A lower bound from overlapping impurity models for an open chain of 10 sites in the attractive Hubbard model

The 10 sites have one orbital each, and the nine bonds are 1–2–…–10. The Hamiltonian is H = −t Σ hᵢⱼ + U Σ nᵢ↑nᵢ↓, where hᵢⱼ = Σσ (c†ᵢσ cⱼσ + h.c.) hops along a bond. Here t = 1 and U = −2, so energies are in units of t.

We bound E₀, the lowest energy of this finite lattice model with five electrons, by writing H as small impurity models plus free electrons.

Bounds are rounded outwards (lower ones down, upper ones up, after a tiny safety margin that can shift even round values). Gaps and their percentages come from the printed numbers.

The one-electron levels are ±1.919, ±1.683, ±1.310, ±0.831 and ±0.285, so five free electrons leave an open shell, with one in the orbital at −1.310. The best determinant found gives −9.832 and a Lanczos vector of spin 1/2 over 5400 determinants gives E₀ ≤ −10.245. The difference, 0.413, serves as the correlation energy.

Let P be the spin-summed density matrix of free electrons at a temperature τ. For τ = 1, the best of seven tried for single sites, the chemical potential is −1.52 and the occupations, each rounded from its full value, are 1.20, 1.08, 0.90, 0.67, 0.45, 0.28, 0.17, 0.11, 0.08 and 0.06. In P, site i is tied to just one other orbital, its bath fᵢ ∝ Σ Pᵢⱼcⱼ over j ≠ i. Since −2n↑n↓ = −(n − 1)² − (n − 1), we take from H, for each site, the two-orbital piece −(nᵢ − 1)² − vΣσ(c†ᵢσfᵢσ + h.c.) + a(nᵢ − 1) + b(Σσ f†ᵢσfᵢσ − 1), with fᵢ normalized. What remains has no interaction, and the lowest energies of all the parts add up to a lower bound, although the fᵢ overlap. A piece's lowest energy is taken over all electron numbers. Below, fᵢ is row i of 100P, rounded and without its smallest entries, for the first of the equivalent sites; v, a and b are tuned; and the slack is the piece's mean in the symmetry-averaged trial state less its bound.

sites | fᵢ ∝ | v | a | b | energy ≥ | slack
1, 10 | 30c₂ + 8c₃ | 0.47 | 0.64 | 0.15 | −1.7946 | 0.030
2, 9 | 30c₁ + 30c₃ + 7c₄ | 0.68 | 0.58 | 0.39 | −1.9741 | 0.086
3, 8 | 30c₂ + 30c₄ + 8c₁ + 7c₅ | 0.66 | 0.56 | 0.38 | −1.9401 | 0.058
4, 7 | 30c₃ + 30c₅ + 7c₂ + 7c₆ | 0.67 | 0.58 | 0.37 | −1.9614 | 0.049
5, 6 | 30c₄ + 30c₆ + 7c₃ + 7c₇ | 0.62 | 0.53 | 0.34 | −1.8701 | 0.098

The 10 pieces add up to at least −19.0806. H's one-body matrix less theirs has eigenvalues e = −1.321, −1.146, −1.001, −0.998, −0.995, −0.946, −0.912, −0.742, −0.594 and −0.385, and the remainder is Σ e(n − 1) over those orbitals, plus (U/2)(5 − 10) = 5. With 5 electrons Σ e(n − 1) is at least 3.105, so E₀ ≥ 5 + 3.105 − 19.0806 = −10.9756. The 10 pieces' slacks add up to 0.642, which is 88% of the 0.7306 between this and the upper bound.

With P unrounded, τ sets how far the baths reach. A piece can also be a bond with its baths (orthogonalized to it and each other), any one-body terms and tuned shares of U. Each bound is found and verified in about 0.3 s for sites and 0.7 s for bonds, and gaps are shares of the correlation energy.

τ | neighbours' share of Σ Pᵢⱼ², i ≠ j | E₀ ≥ from 10 sites | gap | E₀ ≥ from 9 bonds | gap
0.1 | 66% | −11.439 | 289% | −10.979 | 178%
0.2 | 71% | −11.317 | 260% | −10.890 | 156%
0.3 | 76% | −11.181 | 227% | −10.825 | 140%
0.5 | 85% | −11.047 | 194% | −10.776 | 129%
0.7 | 91% | −10.979 | 178% | −10.772 | 128%
1 | 95% | −10.942 | 169% | −10.783 | 130%
2 | 99% | −10.960 | 173% | −10.818 | 139%

At τ = 0.7, the 8 connected triples with their baths (up to six orbitals, 16 s) give E₀ ≥ −10.592, a gap of 84%. Without baths, the bounds and gaps are −13.514 (792%) for sites, −11.976 (419%) for bonds, −11.042 (193%) for triples and −10.859 (149%) for connected sets of four. At best, −10.592 ≤ E₀ ≤ −10.245. At other U, the best of those temperatures give:

U | best determinant | E₀ ≤ | τ | E₀ ≥ from sites | gap | τ | E₀ ≥ from bonds | gap
−0.5 | −8.8334 | −8.8577 | 0.5 | −9.0657 | 856% | 0.2 | −8.9660 | 446%
−1 | −9.159 | −9.259 | 0.7 | −9.641 | 382% | 0.5 | −9.504 | 245%
−4 | −11.800 | −12.875 | 2 | −14.234 | 126% | 2 | −13.986 | 103%
−8 | −18.801 | −19.618 | 2 | −22.489 | 351% | 2 | −22.249 | 322%